Two-electron density-matrix bounds for H₂NOH⁺, (9e, 8o)

The model geometry is planar Cs, with these bond lengths in Å: N–O 1.28; N–H1 1.02; N–H2 1.02; O–H3 0.98. Angles: H1–N–O 122°, H2–N–O 114°, H3–O–N 113°. Dihedral: H1–N–O–H3 0°. H is the Coulomb Hamiltonian of 9 electrons in the 8 natural orbitals of a ²A″ CASSCF/cc-pVDZ solution, with 4 inner orbitals (4 a′) kept full. This finite model is defined by its integrals in double precision, and its lower bounds say nothing about the continuum.

Orbitals (Cs labels; main atomic weights):
1 (a″): π(N–O); O 2p 68%, N 2p 32%
2 (a′): σ(N–H1); N 2p 33%, H1 1s 21%, N 2s 21%
3 (a′): σ(O–H3); O 2p 52%, H3 1s 21%
4 (a′): σ(N–O); O 2p 52%, N 2p 40%
5 (a″): π*(N–O); N 2p 67%, O 2p 32%
6 (a′): σ*(N–O); N 2p 34%, O 2p 32%, N 2s 17%
7 (a′): σ*(O–H3); H3 1s 59%, O 2p 21%, non-valence 12%
8 (a′): σ*(N–H1); H1 1s 58%, N 2p 24%

The determinant Φ with occupations |22221000⟩ and unpaired spins up lies at −130.6956 hartree. E is H's lowest doublet eigenvalue, in millihartree (mEh) from there, and −E will be called the correlation energy. How closely does each positivity condition bound E, and what does it forbid?

Energy bounds are rounded outwards (lower ones down, upper ones up). The gaps and percentages that follow come from the printed numbers, and are rounded down where marked ≥.

⟨H⟩ is linear in the one- and two-electron density matrices (the moments), so its minimum under conditions that every state obeys is a lower bound, here certified in interval arithmetic. The minimizing moments are called the optimum. With annihilators a, occupations n = a†a and their total N, ⟨B†B⟩ ≥ 0 for any linear combination B of monomials aa (D), a†a† (Q) or a†a (G). For aaa (T1) or a†aa (T2), the three-electron terms cancel in ⟨B†B + BB†⟩ ≥ 0. With S_z = S = 1/2, the sum rules are ⟨X(N↑ − 5)⟩ = ⟨X(N↓ − 4)⟩ = ⟨XS₊⟩ = 0 for X = 1 or a†a. They fix 10 ↑↑, 20 ↑↓ and 6 ↓↓ electron pairs, and 3, 12 and 6 hole pairs. The 1,596 distinct moments fill blocks of these sizes.
operators | A′ | A″
D, Q, ΔS_z = 0 | 40 | 24
D, Q, ΔS_z = ±1 | 16 | 12
G, ΔS_z = 0 | 80 | 48
G, ΔS_z = ±1 | 40 | 24
T1, ΔS_z = ±1/2 | 120 | 104
T1, ΔS_z = ±3/2 | 26 | 30
T2, ΔS_z = ±1/2 | 408 | 328
T2, ΔS_z = ±3/2 | 120 | 104

H couples Φ by V = 198 mEh to a function with occupations |12212100⟩ that lies Δ = 1457 above it, so those two alone reach about Δ/2 − √(V² + Δ²/4) = −26. Full CI (1,148 ²A″ functions) gives a state Ψ with the leading weights |22221000⟩ 0.955, |12212100⟩ 0.012, |22201200⟩ 0.0061, |22021020⟩ 0.0050, |20221002⟩ 0.0026, |22111110⟩ 0.0019 and occupations 1.983, 1.983, 1.978, 1.966, 1.016, 0.035, 0.021, 0.018. Ψ proves E ≤ −101.090 and is numerically exact, so a lower bound's gap to that is its own slack. Among cheaper upper bounds, CISD (146 functions) gives −97.5, CISDT (484 functions) gives −98.1 and CISDTQ (900 functions) gives −101.053, with excitations counted by orbital occupations.

In the ladder, Pauli caps each spin orbital at one electron. An eigenvalue is the least value of a condition's mean square over B with coefficients of norm 1, and the last column has those below −10⁻⁵ of the next two conditions, at each optimum.
conditions | E ≥ | gap | gap over −E | seconds | eigenvalues
D | −7795 | 7693.91 | 7611% | 2.3 | Q −3.5, G −16
D+Pauli | −5508 | 5406.91 | 5349% | 1.9 | Q −1.0, G −6.2
DQ | −731 | 629.91 | 623% | 1.7 | G −1.8, T1 −0.39
DG | −113.08 | 11.99 | 12% | 3.1 | Q −0.014, T1 −0.011
DQG | −108.20 | 7.11 | 7.0% | 3.8 | T1 −0.0039, T2 −0.0059
DQG+T1 | −103.62 | 2.53 | 2.5% | 6.4 | T2 −0.0015
DQG+T2 | −101.423 | 0.333 | 0.33% | 37 | T1 −0.00001
DQG+T1+T2 | −101.422 | 0.332 | 0.33% | 39 | –

D alone lets orbital 2 [σ(N–H1)] hold 3.97 electrons, and Pauli closes 30% of the D gap.

The D+Pauli optimum violates Q, for example on orbital 2 [σ(N–H1)]. For B = a†₂↑a†₂↓, B†B = (1−n₂↑)(1−n₂↓) = 1 − n₂↑ − n₂↓ + n₂↑n₂↓ has the mean 0.004 in Ψ, but −0.902 in that optimum. In all, Q closes 88% of the D+Pauli gap. Imposing this inequality alone gives E ≥ −5461, or 1.0% of the gain from Q.

The DQ optimum violates G, for example on orbitals 1 [π(N–O)], 5 [π*(N–O)] and 8 [σ*(N–H1)]. Take B₁ = a†₅↓a₈↑ and B₂ = a†₁↓a₈↑.
rounded mean of | Ψ | DQ
B₁†B₁ = (1−n₅↓)n₈↑ = n₈↑ − n₅↓n₈↑ | 0.008 | 0.108
B₂†B₂ = (1−n₁↓)n₈↑ = n₈↑ − n₁↓n₈↑ | 0.001 | −0.051
B₁†B₂ = −n₈↑a†₁↓a₅↓ | 0.001 | 0.337
The last column's −0.051 for B₂ is already impossible, and the cross term makes it worse. For B = B₁ − B₂, ⟨B†B⟩ = 0.108 − 0.051 − 2×0.337 = −0.617, against 0.007 in Ψ. In all, G closes 99% of the DQ gap. Imposing this 2×2 block alone gives E ≥ −728, or 0.5% of the gain from G. All of G on these 3 orbitals gives E ≥ −714, or 2.7% of that gain.

The DG optimum violates Q, for example on orbitals 4 [σ(N–O)] and 6 [σ*(N–O)]. Take B₁ = a†₆↑a†₆↓ and B₂ = a†₄↑a†₄↓.
rounded mean of | Ψ | DG
B₁†B₁ = (1−n₆↑)(1−n₆↓) = 1 − n₆↑ − n₆↓ + n₆↑n₆↓ | 0.9736 | 0.9714
B₂†B₂ = (1−n₄↑)(1−n₄↓) = 1 − n₄↑ − n₄↓ + n₄↑n₄↓ | 0.0073 | 0.0055
B₁†B₂ = a₆↓a₆↑a†₄↑a†₄↓ = a†₄↑a†₄↓a₆↓a₆↑ | −0.0784 | −0.0851
In the last column the cross term's size exceeds the Cauchy–Schwarz limit √(0.9714×0.0055) = 0.0731. For B = B₁ + 9B₂, ⟨B†B⟩ = 0.9714 + 81×0.0055 − 18×0.0851 = −0.1149, against 0.1537 in Ψ. In all, Q closes 41% of the DG gap. Imposing this 2×2 block alone gives E ≥ −112.96, or 2.5% of the gain from Q. All of Q on these 2 orbitals gives E ≥ −112.95, or 2.7% of that gain.

The DQG optimum violates T1, for example on orbitals 2 [σ(N–H1)], 4 [σ(N–O)] and 6 [σ*(N–O)]. Take B₁ = a₆↓a₄↓a₄↑ and B₂ = a₆↓a₄↓a₂↑ (braces are anticommutators).
rounded mean of | Ψ | DQG
{B₁†, B₁} = n₄↑n₄↓n₆↓ + (1−n₄↑)(1−n₄↓)(1−n₆↓) = 1 − n₄↑ − n₄↓ − n₆↓ + n₄↑n₄↓ + n₄↑n₆↓ + n₄↓n₆↓ | 0.0024 | 0.0015
{B₂†, B₂} = n₂↑n₄↓n₆↓ + (1−n₂↑)(1−n₄↓)(1−n₆↓) | 0.0023 | 0.0002
{B₁†, B₂} = [n₄↓n₆↓ − (1−n₄↓)(1−n₆↓)]a†₄↑a₂↑ = −(1 − n₄↓ − n₆↓)a†₄↑a₂↑ | −0.0008 | −0.0017
In the last column the cross term's size exceeds the Cauchy–Schwarz limit √(0.0015×0.0002) = 0.0005. For B = B₁ + B₂, ⟨B†B + BB†⟩ = 0.0015 + 0.0002 − 2×0.0017 = −0.0017, against 0.0031 in Ψ. In all, T1 closes 64% of the DQG gap. Imposing this 2×2 block alone gains next to nothing. All of T1 on these 3 orbitals gives E ≥ −108.16, or 0.9% of the gain from T1.

The DQG optimum violates T2, for example on orbitals 1 [π(N–O)], 5 [π*(N–O)] and 6 [σ*(N–O)]. Take B₁ = a†₁↑a₆↓a₅↓ and B₂ = a†₆↑a₅↓a₁↓.
rounded mean of | Ψ | DQG
{B₁†, B₁} = (1−n₁↑)n₅↓n₆↓ + n₁↑(1−n₅↓)(1−n₆↓) = n₁↑ − n₁↑n₅↓ − n₁↑n₆↓ + n₅↓n₆↓ | 0.9723 | 0.9711
{B₂†, B₂} = n₁↓n₅↓(1−n₆↑) + (1−n₁↓)(1−n₅↓)n₆↑ | 0.0014 | 0.0001
{B₁†, B₂} = [n₅↓ + (1−n₅↓)]a†₆↑a†₆↓a₁↓a₁↑ = a†₆↑a†₆↓a₁↓a₁↑ | −0.0200 | −0.0248
In the last column the cross term's size exceeds the Cauchy–Schwarz limit √(0.9711×0.0001) = 0.0099. For B = B₁ + 26B₂, ⟨B†B + BB†⟩ = 0.9711 + 676×0.0001 − 52×0.0248 = −0.2509, against 0.8787 in Ψ. In all, T2 closes 95% of the DQG gap. Imposing this 2×2 block alone gains next to nothing. All of T2 on these 3 orbitals gains next to nothing.

T2 closes 87% of the DQG+T1 gap. Its eigenvalue −0.0015 at that optimum belongs to B = 0.32 n₇↑a₃↑ + 0.30 a†₂↓a₃↓a₃↑ − 0.29 n₆↑a₄↑ + 0.21 n₇↓a₃↑ − 0.19 n₈↑a₂↑ + …

The optima's moments, here and above, are uncertified. In this selection, n with no arrow counts both spins, and S is an orbital's spin.
rounded mean of | Ψ | DQG+T1+T2 | DQG+T1 | DQG | DQ
n₁ | 1.983 | 1.983 | 1.982 | 1.979 | 1.383
n₂ | 1.983 | 1.983 | 1.982 | 1.982 | 1.526
n₃ | 1.978 | 1.978 | 1.977 | 1.976 | 1.442
n₄ | 1.966 | 1.966 | 1.964 | 1.964 | 1.520
n₅ | 1.016 | 1.016 | 1.017 | 1.017 | 0.957
n₆ | 0.035 | 0.035 | 0.037 | 0.038 | 0.665
n₇ | 0.021 | 0.021 | 0.022 | 0.024 | 0.763
n₈ | 0.018 | 0.018 | 0.019 | 0.021 | 0.745
a†₆↑a†₆↓a₄↓a₄↑ | −0.078 | −0.079 | −0.080 | −0.079 | −0.193
a†₇↑a†₇↓a₃↓a₃↑ | −0.072 | −0.072 | −0.073 | −0.076 | −0.048
a†₈↑a†₈↓a₂↓a₂↑ | −0.052 | −0.052 | −0.052 | −0.052 | −0.037
S₄·S₆ | −0.011 | −0.010 | −0.011 | −0.012 | 0.036

So −101.422 ≤ E ≤ −101.090. CISD provably holds at least 97.5/108.20 ≥ 90.1% of the correlation energy by DQG, and 97.5/101.422 ≥ 96.1% by DQG+T1+T2.